Casimir inequalities for a spin-(1, 1, ½) Heisenberg strip with three sites, four triangles and one square per cell

Each cell n ∈ ℤ has spins aₙ, bₙ and cₙ of lengths 1, 1 and ½ (ħ = 1), and

H = Σₙ [aₙ·bₙ + aₙ·cₙ + bₙ·cₙ + cₙ·aₙ₊₁ + cₙ·bₙ₊₁ + aₙ·aₙ₊₁ + bₙ·bₙ₊₁].

Bound the ground-state energy per cell, e, in exact rationals by adding angular momenta.

Bounds and percentage ranges are rounded outwards (lower ends down, upper ends up), but a fraction's decimal after ≈ is rounded to the nearest. The gap and percentages come from the printed bounds.

Averaged over n, let x = ⟨aₙ·bₙ⟩, y = ⟨aₙ·cₙ + bₙ·cₙ + cₙ·aₙ₊₁ + cₙ·bₙ₊₁⟩/4 and z = ⟨aₙ·aₙ₊₁ + bₙ·bₙ₊₁⟩/2, so that e = x + 4y + 2z. A block here is two groups of spins, with one coupling inside each and one between them. The pairs in a group of total length A add up to [A(A + 1) − Σs(s + 1)]/2, and groups of lengths A ≥ B have a scalar product in [−B(A + 1), AB]. A block's lowest level, averaged over its images under the lattice's symmetries, is a linear inequality on the means, and a linear program combines these.

Single bonds give x ≥ −2, y ≥ −1 and z ≥ −2, so e ≥ −2 − 4 − 4 = −10.

Blocks of three spins:
- (a₁ + b₁ + c₁)² ≥ 3/4 (spin ½ or more) puts its three pairs' sum at or above (3/4 − 2×2 − 3/4)/2, so x + 2y ≥ −2 (the last optimum had −4).
- a₁·(b₁ + a₂) ≥ −1×(2 + 1), so x + z ≥ −3 (was −4).
- (a₁ + c₁ + a₂)² ≥ 3/4 (spin ½ or more) puts its three pairs' sum at or above (3/4 − 2×2 − 3/4)/2, so 2y + z ≥ −2 (was −4).
Then e = (1/2)(x + 2y) + (1/2)(x + z) + (3/2)(2y + z) ≥ −1 − 3/2 − 3 = −11/2 = −5.5. An optimal point is x = −3/2, y = −1/4, z = −3/2.

Blocks of four spins:
- With a₁ + c₁ of length ½ or 3/2, (a₁ + c₁)·(b₁ + a₂) + 2 a₁·c₁ is at least −3/2 − 2 = −7/2 or −9/2 + 1 = −7/2, so x + 4y + z ≥ −7/2 (was −4).
- a₂·(a₁ + b₂ + a₃) ≥ −1×(3 + 1), so x + 2z ≥ −4 (was −9/2).
Then e = (2/3)(x + 4y + z) + (1/3)(x + 2z) + (2/3)(2y + z) ≥ −7/3 − 4/3 − 4/3 = −5. An optimal point is x = −1, y = −1/4, z = −3/2. Such blocks of five or six gain nothing in x, y and z alone.

Bring in the uncoupled p = ⟨aₙ·cₙ₊₁ + bₙ·cₙ₊₁ + cₙ·aₙ₊₂ + cₙ·bₙ₊₂⟩/4, which must cancel in the end:
- With c₁ + a₂ of length ½ or 3/2, 3 (c₁ + a₂)·(a₁ + b₂ + a₃) + 8 c₁·a₂ is at least −6 − 8 = −14 or −18 + 4 = −14, so 3x + 14y + 6z + 3p ≥ −14.
- With a₁ + b₁ of length 0, 1 or 2, −4 c₂·(a₁ + b₁) + a₁·b₁ is at least 0 − 2 = −2, −2 − 1 = −3 or −4 + 1 = −3, so x − 8p ≥ −3.
- With a₁ + b₁ of length 0, 1 or 2, −2 c₂·(a₁ + b₁) + a₁·b₁ is at least 0 − 2 = −2, −1 − 1 = −2 or −2 + 1 = −1, so x − 4p ≥ −2.
- a₂·(a₁ + a₃) ≥ −1×(2 + 1), so z ≥ −3/2.
Then e = (2/7)(3x + 14y + 6z + 3p) + (1/14)(x − 8p) + (1/14)(x − 4p) + (2/7)z ≥ −4 − 3/14 − 1/7 − 3/7 = −67/14 ≈ −4.7857. An optimal point is x = −1, y = −11/56, z = −3/2, p = 1/4.

Bring in the uncoupled q = ⟨aₙ·bₙ₊₁ + bₙ·aₙ₊₁⟩/2, r = ⟨cₙ·cₙ₊₁⟩ and t = ⟨aₙ·aₙ₊₂ + bₙ·bₙ₊₂⟩/2, which must cancel in the end:
- With a₁ + c₁ + b₂ + c₂ + a₃ of length 0, 1, 2, 3 or 4, 3 a₂·(a₁ + c₁ + b₂ + c₂ + a₃) + a₁·c₁ + a₁·b₂ + a₁·c₂ + a₁·a₃ + c₁·b₂ + c₁·c₂ + c₁·a₃ + b₂·c₂ + b₂·a₃ + c₂·a₃ is at least −15/4, −35/4, −39/4, −39/4 or −35/4, so 3x + 10y + 6z + 2p + 2q + r + t ≥ −39/4.
- With a₁ + b₂ + a₃ and c₁ + a₂ of lengths (0, ½), (0, 3/2), (1, ½), (1, 3/2), (2, ½), (2, 3/2), (3, ½) or (3, 3/2), 6 (c₁ + a₂)·(a₁ + b₂ + a₃) + a₁·b₂ + a₁·a₃ + b₂·a₃ + 16 c₁·a₂ is at least −19, 5, −24, −9, −25, −19, −25 or −25, so 6x + 28y + 12z + 6p + 2q + t ≥ −25.
- With a₂ + c₂ of length ½ or 3/2, −3 b₁·(a₂ + c₂) + 2 a₂·c₂ is at least −3/2 − 2 = −7/2 or −9/2 + 1 = −7/2, so 2y − 3p − 3q ≥ −7/2.
- With a₁ + c₁ + b₂ of length ½, 3/2 or 5/2, −5 a₃·(a₁ + c₁ + b₂) + 2 (a₁·c₁ + a₁·b₂ + c₁·b₂) is at least −5/2 − 4 = −13/2, −15/2 − 1 = −17/2 or −25/2 + 4 = −17/2, so 4y − 5p − 3q − 5t ≥ −17/2.
- With a₁ + a₃ of length 0, 1 or 2, −2 b₂·(a₁ + a₃) + a₁·a₃ is at least 0 − 2 = −2, −2 − 1 = −3 or −4 + 1 = −3, so −4q + t ≥ −3.
- c₁·c₂ ≤ ½×½, so r ≤ 1/4.
Then e = (18/61)(3x + 10y + 6z + 2p + 2q + r + t) + (7/366)(6x + 28y + 12z + 6p + 2q + t) + (23/183)(2y − 3p − 3q) + (4/61)(4y − 5p − 3q − 5t) + (5/366)(−4q + t) − (18/61)r ≥ −351/122 − 175/366 − 161/366 − 34/61 − 5/122 − 9/122 = −545/122 ≈ −4.4672. An optimal point is x = −146/183, y = −67/244, z = −941/732, p = 3/244, q = 237/244, r = 1/4, t = 54/61.

All two-group blocks of up to six among seven consecutive spins (ordered a₁, b₁, c₁, a₂, …), with 9 unknowns, give e ≥ −4.4651 from 7 inequalities, a separate certificate that is not printed. The uncoupled p, q, r and t were picked with hindsight, by trying subsets of the means in this program's certificate.

From above, take products of blocks in which two groups at full length are coupled to their least total spin. The projection theorem gives the moments, and a bond between blocks has their product. Periods of 1, 2 and 3 cells were searched.
- Single spins, repeated every two cells: point a₁, c₁, b₂, c₂ up and b₁, a₂ down. Then x = −1, y = (−4×1/2 + 4×1/2)/8 = 0 and z = −1, so e ≤ −3.
- Pairs: nothing lower was found.
- Up to four spins, repeated every two cells: couple b₁ + a₂ (spin 2) with c₁ to total spin 3/2, pointing down, so that, for example, ⟨b₁·c₁⟩ = −3/4, ⟨bᶻ₁⟩ = −9/10 and ⟨cᶻ₁⟩ = 3/10; likewise b₂ + a₃ with c₂, pointing up. Then x = −81/100, y = (−4×3/4 + 4×27/100)/8 = −6/25 and z = −81/100, so e ≤ −339/100 = −3.39.

Numerically, weighted clusters of 9 spins certify e ≥ −4.256 (0.3 s for the best cluster tried), and a matrix-product state of bond dimension 32 certifies e ≤ −4.051 (1 s). The gap between the rational bounds −4.4651 (from all two-group blocks) and −339/100 is 1.08, about 27% of |e| ≈ 4.051. By the numerical bounds, the rational lower bound's own error is 19 to 39% of that gap.

The matrix-product state has x = −1.1476, y = −0.1769, z = −1.0983, p = −0.0516, q = 0.8849, r = 0.1578 and t = 0.7261 (uncertified). Its excess over −545/122, which includes its own error, is the sum of each inequality's slack times its multiplier:

inequality | slack | multiplier | product
3x + 10y + 6z + 2p + 2q + r + t ≥ −39/4 | 0.4989 | 18/61 | 0.1472
6x + 28y + 12z + 6p + 2q + t ≥ −25 | 2.1679 | 7/366 | 0.0415
2y − 3p − 3q ≥ −7/2 | 0.6463 | 23/183 | 0.0812
4y − 5p − 3q − 5t ≥ −17/2 | 1.7652 | 4/61 | 0.1158
−4q + t ≥ −3 | 0.1865 | 5/366 | 0.0025
r ≤ 1/4 | 0.0922 | 18/61 | 0.0272

These products, from the rounded means, add up to 0.4154.

With coupling J on the z bonds, e = x + 4y + 2Jz. Keep to coupled pairs. Other blocks then matter too:
- With a₁ + b₁ of length 0, 1 or 2, 4 c₁·(a₁ + b₁) + a₁·b₁ is at least 0 − 2 = −2, −4 − 1 = −5 or −6 + 1 = −5, so x + 8y ≥ −5.

J | optimal x, y, z | e ≥
0 to 1/2 | −1, −1/2, −1/2 | −3 − J
1/2 to 4 | −1, −1/4, −3/2 | −2 − 3J